Weighted Anderson clusters for a spin-½ Heisenberg branched chain with five sites and two pendant spins per cell

Each cell n ∈ ℤ has spins aₙ, bₙ, cₙ, dₙ and fₙ of length ½ (ħ = 1), and

H = Σₙ [−aₙ·bₙ − cₙ·dₙ + 0.5 (aₙ·cₙ + cₙ·fₙ + fₙ·aₙ₊₁)].

Bound the ground-state energy per cell, e, by sharing each coupling among its copies in a finite cluster, equally and then optimally.

Gaps and percentage ranges come from the printed, rounded bounds, and the ranges are rounded outwards (lower ends down, upper ends up).

If the translates of K add up to H, then e is at least K's lowest level. All bounds are verified and rounded outwards. On the consecutive sites c₁, d₁, f₁, a₂, b₂, c₂ (written c₁…c₂), equal shares give

K = −a₂·b₂ − c₁·d₁ + (1/2) (a₂·c₂ + c₁·f₁ + f₁·a₂).

The sectors of K begin at −1.070 for total spin 0 (5 multiplets), −1.160 for 1 (9), −0.860 for 2 (5) and −0.125 for 3 (1). So e ≥ −1.160.

On a₁…b₂, equal shares give

K = −(1/2) (a₁·b₁ + a₂·b₂) − c₁·d₁ + (1/2) (a₁·c₁ + c₁·f₁ + f₁·a₂).

The sectors of K begin at −1.1615 for total spin ½ (14 multiplets), −1.098 for 3/2 (14), −0.860 for 5/2 (6) and −0.125 for 7/2 (1). So e ≥ −1.162.

The lowest multiplet has ⟨a₁·b₁⟩ = 0.235 and ⟨a₂·b₂⟩ = 0.205. To first order, moving part of a negative coupling to a copy with a lower mean raises the level. Optimizing and rounding gives

K = −0.25 a₁·b₁ − 0.75 a₂·b₂ − c₁·d₁ + 0.5 a₁·c₁ + 0.5 c₁·f₁ + 0.5 f₁·a₂.

The sectors of K begin at −1.1571 for total spin ½, −1.111 for 3/2, −0.858 for 5/2 and −0.125 for 7/2. So e ≥ −1.158.

Matrix-product states of bond dimension χ give e ≤ −1.040 (χ = 2), −1.073 (χ = 4), −1.079 (χ = 8), −1.080 (χ = 16) and −1.081 (χ = 32 to 48). For 13 of the 37 clusters tried, picked by their results, the table has the lower bound with equal shares, that level's total spin, and the bound with optimized shares. A gap is the distance to −1.081 as a fraction of |e| ≈ 1.081.

cluster | spins | states | equal shares | total spin | gap | optimized | gap | time
c₁…c₂ | 6 | 64 | −1.160 | 1 | 7.3% | −1.160 | 7.3% | 0.01 s
f₁…a₃ | 7 | 128 | −1.130 | ½ | 4.5% | −1.130 | 4.5% | 0.02 s
a₁…c₂ | 8 | 256 | −1.136 | 0 | 5.1% | −1.133 | 4.8% | 0.07 s
b₁…d₂ | 8 | 256 | −1.162 | degenerate | 7.5% | −1.157 | 7.0% | 0.04 s
c₁…f₂ | 8 | 256 | −1.116 | 1 | 3.2% | −1.113 | 3.0% | 0.07 s
d₁…a₃ | 8 | 256 | −1.130 | degenerate | 4.5% | −1.130 | 4.5% | 0.03 s
f₁…b₃ | 8 | 256 | −1.116 | 1 | 3.2% | −1.113 | 3.0% | 0.07 s
c₁…a₃ | 9 | 512 | −1.162 | ½ | 7.5% | −1.110 | 2.7% | 0.09 s
c₁…b₃ | 10 | 1024 | −1.140 | 0 | 5.5% | −1.109 | 2.6% | 0.2 s
f₁…f₃ | 11 | 2048 | −1.129 | ½ | 4.4% | −1.101 | 1.9% | 0.2 s
f₁…a₄ | 12 | 4096 | −1.126 | 0 | 4.2% | −1.100 | 1.8% | 0.9 s
c₁…f₃ | 13 | 8192 | −1.111 | ½ | 2.8% | −1.097 | 1.5% | 1 s
c₁…a₄ | 14 | 16384 | −1.124 | 1 | 4.0% | −1.093 | 1.1% | 2 s

So −1.093 ≤ e ≤ −1.081. The lower bound comes from the row c₁…a₄, whose shares are listed below. Optimized, c₁…a₃ already beats the −1.111 of 13 spins with equal shares. The cluster b₁…d₂, which cuts a₁·b₁, a₁·c₁ on the left and c₂·f₂ on the right, leaves an optimized gap of 0.076, which is 2.4 times the 0.032 of c₁…f₂, which cuts a₁·c₁ on the left and f₂·a₃ on the right. On f₁…f₃ optimizing gains 0.028. With the rest kept equal, reweighting aₙ·bₙ and cₙ·dₙ alone recovers 1% of the unrounded gain; aₙ·cₙ, cₙ·fₙ and fₙ·aₙ₊₁ alone, 75% (separate gains need not add up).

On c₁…a₄, the rounded shares below, listed from left to right, prove e ≥ −1.093. At the optimum, some state of the lowest level gives all copies of a term one mean. The means are uncertified.

term | copies' means at equal shares | new shares | common mean at the optimum | trial state
aₙ·bₙ | 0.24, 0.24 | −0.34, −0.66 | 0.239 | 0.239
cₙ·dₙ | 0.23, 0.24, 0.23 | −0.16, −0.66, −0.18 | 0.238 | 0.239
aₙ·cₙ | −0.46, −0.48 | 0.28, 0.22 | −0.410 | −0.394
cₙ·fₙ | −0.53, −0.37, −0.24 | 0.08, 0.31, 0.11 | −0.410 | −0.407
fₙ·aₙ₊₁ | −0.31, −0.36, −0.67 | 0.17, 0.3, 0.03 | −0.413 | −0.407

The classical energy is −0.875, so fluctuations deepen it by 23.5 to 25.0%. Linear spin-wave theory gives −1.0614, above [−1.093, −1.081].

With coupling J on aₙ·cₙ, cₙ·fₙ and fₙ·aₙ₊₁, the cluster a₁…b₂ has these rounded best shares. The upper bounds use χ ≤ 16.

J | equal-share bound | shares of aₙ·bₙ | e ≥ | e ≤
0.25 | −0.817 | −0.25, −0.75 | −0.815 | −0.783
0.75 | −1.521 | −1/6, −5/6 | −1.515 | −1.386
1 | −1.890 | −0.25, −0.75 | −1.883 | −1.696
1.5 | −2.647 | −0.1, −0.9 | −2.637 | −2.328